Casimir bounds for Mn₇Cu₄ as an 11-site fragment of the face-centred cubic lattice

Sites 1, 3, 4, 5, 8, 10, 11 are Mn²⁺ (s = 5/2); sites 2, 6, 7, 9 are Cu²⁺ (s = 1/2). H = Σ J Sᵢ·Sⱼ over 18 bonds (model values, cm⁻¹):
J = 10 on 1–7, 2–4, 2–5, 2–8, 3–9, 4–6, 4–7, 5–6, 5–9, 6–8, 7–10, 9–11
J = 2 on 1–4, 3–5, 4–8, 5–8, 8–10, 8–11
Bound E₀, the lowest of its 4,478,976 energies, by splitting H into solvable pieces.

Bounds, including those in the coupled state's steps, are rounded outwards (lower ones down, upper ones up). Gaps, the slack and its shares come from the printed numbers.

If H is a sum of pieces, E₀ is at least the sum of their lowest eigenvalues. S(A) sums the spins on the sites A, so S(A)² = Σ s(s+1) + 2Σ Sᵢ·Sⱼ. Two such spins of sizes a and b, coupled to c (written a ⊗ b → c), have S(A)·S(B) = [c(c+1) − a(a+1) − b(b+1)]/2. Images are under the 4 symmetries generated by (1 3)(4 5)(7 9)(10 11) and (2 6).

Minimizing each bond, E₀ ≥ −6×2×(5/2)×(5/2 + 1) − 12×10×(1/2)×(5/2 + 1) = −315. That would need S₈·S(2,4,5,6,10,11) = −2×1.75 − 4×8.75 = −38.5, below its minimum −30.

A star is a site with some of its neighbours. A linear program shares the couplings among stars:
  2 S₄·S(1,2,6,8) ≥ −2×(5/2)×(6 + 1) = −35; likewise S₅·S(2,3,6,8)
  2 S₈·S(2,6,10,11) ≥ −2×(5/2)×(6 + 1) = −35
  8 S₂·S(4,5,8) ≥ −8×(1/2)×(15/2 + 1) = −34; likewise S₆·S(4,5,8)
  10 S₇·S(1,4,10) ≥ −10×(1/2)×(15/2 + 1) = −42.5; likewise S₉·S(3,5,11)
Pairs in several pieces get their full J: 8 + 2 = 10 on 2–4, 2–8 (and pairs equivalent by symmetry). So E₀ ≥ −2×35 − 35 − 2×34 − 2×42.5 = −258. No weights do better: ⟨Sᵢ·Sⱼ⟩ = −8.25 on 1–4, 3–5; −1.75 on 1–7, 3–9; −1.5 on 2–4, 2–5, 4–6, 5–6; −1.25 on 2–8, 4–7, 5–9, 6–8, 7–10, 9–11; −6.25 on 4–8, 5–8; −7.5 on 8–10, 8–11 obeys all such inequalities at this energy. But it makes S(1,4,7)² = 18.25 + 2×(−8.25 − 1.75 − 1.25) = −4.25, below its minimum 0.75.

Adding triangles:
  8 S₂·S(4,5,8) ≥ −8×(1/2)×(15/2 + 1) = −34; likewise S₆·S(4,5,8)
  8 S₇·S(1,4,10) ≥ −8×(1/2)×(15/2 + 1) = −34; likewise S₉·S(3,5,11)
  S(1,4,7)² ≥ (1/2)×(3/2) = 0.75; likewise S(3,5,9)²
  S₂·S(4,5) ≥ −(1/2)×(5 + 1) = −3; likewise S₆·S(4,5)
  0.5 S(2,4,8)² ≥ 0.5×(1/2)×(3/2) = 0.375; likewise S(2,5,8)², S(4,6,8)² and S(5,6,8)²
  2 S₈·S(10,11) ≥ −2×(5/2)×(5 + 1) = −30
  2 S₇·S₁₀ ≥ −2×(1/2)×(5/2 + 1) = −3.5; likewise S₉·S₁₁
Pairs in several pieces get their full J: 8 + 2 = 10 on 1–7, 4–7, 7–10; 8 + 2×1 = 10 on 2–4, 2–8; 2×1 = 2 on 4–8 (and pairs equivalent by symmetry). Subtract the squares' s(s+1) terms, 4×0.75 + 8×8.75 = 73. So E₀ ≥ −2×34 − 2×34 + 2×0.75 − 2×3 + 4×0.375 − 30 − 2×3.5 − 73 = −249. Bicliques such as S(2,6)·S(4,5,8) gain nothing.

S(A)², S(B)² and S(A)·S(B) commute, so mixed pieces are solvable too, bonded or not:
  −0.5 S(1,4)·S(7,10) + 0.25 S(1,4)² + 0.25 S(7,10)² is least at 2 ⊗ 2 → 4: −0.5×4 + 0.25×6 + 0.25×6 = 1 [2 images]
  10 S₂·S(4,5,8) + 0.5 S(4,5,8)² is least at 1/2 ⊗ 9/2 → 4: 10×(−2.75) + 0.5×24.75 = −15.125 [2 images]
  10 S₇·S(1,4,10) + 0.5 S(1,4,10)² is least at 1/2 ⊗ 9/2 → 4: 10×(−2.75) + 0.5×24.75 = −15.125 [2 images]
  −0.5 S₁₀·S(1,4,7) + 0.25 S(1,4,7)² is least at 5/2 ⊗ 5/2 → 5: −0.5×6.25 + 0.25×8.75 = −0.9375 [2 images]
  2 S₈·S(10,11) ≥ −2×(5/2)×(5 + 1) = −30
  −2 S₄·S₅ ≥ −2×(5/2)×(5/2) = −12.5
Pairs in several pieces get their full J: 1 + 2×0.5 = 2 on 1–4; 10 + 0.5 − 0.5 = 10 on 1–7, 4–7, 7–10; 1 − 2×0.5 = 0 on 1–10, 4–10; 2×1 − 2 = 0 on 4–5; 2×1 = 2 on 4–8 (and pairs equivalent by symmetry). Subtract the squares' s(s+1) terms, 8.5×8.75 + 1×0.75 = 75.125. So E₀ ≥ 2×1 − 2×15.125 − 2×15.125 − 2×0.9375 − 30 − 12.5 − 75.125 = −178.

Any state's mean energy bounds E₀ from above. A collinear state with 4, 5, 7, 8, 9 down frustrates 4–7, 4–8, 5–8, 5–9 and gives −14×12.5 + 4×12.5 = −125. In a coupled state Sᵢ acts as gᵢS(A) (projection theorem), with g = 1 at first. Joining A to B adds the energy K times the product S(A)·S(B), where K = Σ J gᵢgⱼ over the bonds between them:
  Align S(1,2,3,6) to 6: g = 1/12 for s = 1/2 and 5/12 for s = 5/2.
  Align S(4,5) to 5: g = 1/2.
  Align S(8,9) to 3: g = 1/6 for s = 1/2 and 5/6 for s = 5/2.
  S(1,2,3,6) with S(4,5), 6 ⊗ 5 → 3: product (12 − 42 − 30)/2 = −30, K = 2×2×(5/12)×(1/2) + 4×10×(1/12)×(1/2) = 2.5, energy −75; g scales by (42 − 30)/12 = 1 and 0.
  S(1…6) with S₁₀, 3 ⊗ 5/2 → 11/2: product (35.75 − 12 − 8.75)/2 = 7.5, K = 0, energy 0; g scales by (12 + 7.5)/35.75 = 6/11 and 5/11.
  S(1…6,10) with S₇, 11/2 ⊗ 1/2 → 5: product (30 − 35.75 − 0.75)/2 = −3.25, K = 10×(5/22) + 10×0 + 10×(5/11) = 75/11, energy −975/44; g scales by (35.75 − 3.25)/30 = 13/12 and −1/12.
  S(1…7,10) with S₁₁, 5 ⊗ 5/2 → 15/2: product (63.75 − 30 − 8.75)/2 = 12.5, K = 0, energy 0; g scales by (30 + 12.5)/63.75 = 2/3 and 1/3.
  S(1…7,10,11) with S(8,9), 15/2 ⊗ 3 → 9/2: product (24.75 − 63.75 − 12)/2 = −25.5, K = 2×10×(13/396)×(5/6) + 10×(65/396)×(1/6) + 2×2×0×(5/6) + 10×0×(1/6) + 2×(65/198)×(5/6) + 2×(1/3)×(5/6) + 10×(1/6)×(1/3) = 2945/1188, energy < −63.213.
So E₀ ≤ −75 − 975/44 − 63.213 < −160.37, with S = 9/2.

method | certified E₀ | relative gap to −170.73
18 bonds | ≥ −315.00 | 85%
+ 129 stars | ≥ −258.00 | 51%
+ 6 triangles | ≥ −249.00 | 46%
+ 9 bicliques | ≥ −249.00 | 46%
10 pieces as above | ≥ −178.00 | 4.3%
best mixed pieces found on pairs, ≤ 6 connected sites, stars or bicliques (0.6 s) | ≥ −177.91 | 4.2%
SDP, ⟨O†O⟩ ≥ 0 for O linear in the spins (26 moments, <0.1 s) | ≥ −268.95 | 58%
SDP, O quadratic (536 moments, 0.4 s) | ≥ −173.27 | 1.5%
collinear | ≤ −125.00 | 27%
coupled | ≤ −160.37 | 6.1%
matrix-product state (80 multiplets kept, S = 11/2, 4 s) | ≤ −170.73 | 0

Uncertified ⟨Sᵢ·Sⱼ⟩, averaged over images, in the matrix-product state (coupled state in brackets): −5.25 (−6.25) on 1–4, −0.67 (−0.72) on 1–7, −1.33 (−1.25) on 2–4, −0.21 (−0.70) on 2–8, −0.54 (0.00) on 4–7, −2.33 (0.00) on 4–8, −1.51 (−1.45) on 7–10, −7.13 (−7.03) on 8–10. The last split's slack, −170.73 + 178 = 7.27, divides among its pieces by how far their means in that state (from unrounded correlations) exceed their minima:
piece | mean | minimum | share with images
10 S₂·S(4,5,8) + 0.5 S(4,5,8)² | −14.26 | −15.125 | 24%
2 S₈·S(10,11) | −28.5 | −30 | 21%
−0.5 S₁₀·S(1,4,7) + 0.25 S(1,4,7)² | −0.26 | −0.9375 | 19%
−0.5 S(1,4)·S(7,10) + 0.25 S(1,4)² + 0.25 S(7,10)² | 1.63 | 1 | 17%
10 S₇·S(1,4,10) + 0.5 S(1,4,10)² | −14.68 | −15.125 | 12%
−2 S₄·S₅ | −11.97 | −12.5 | 7%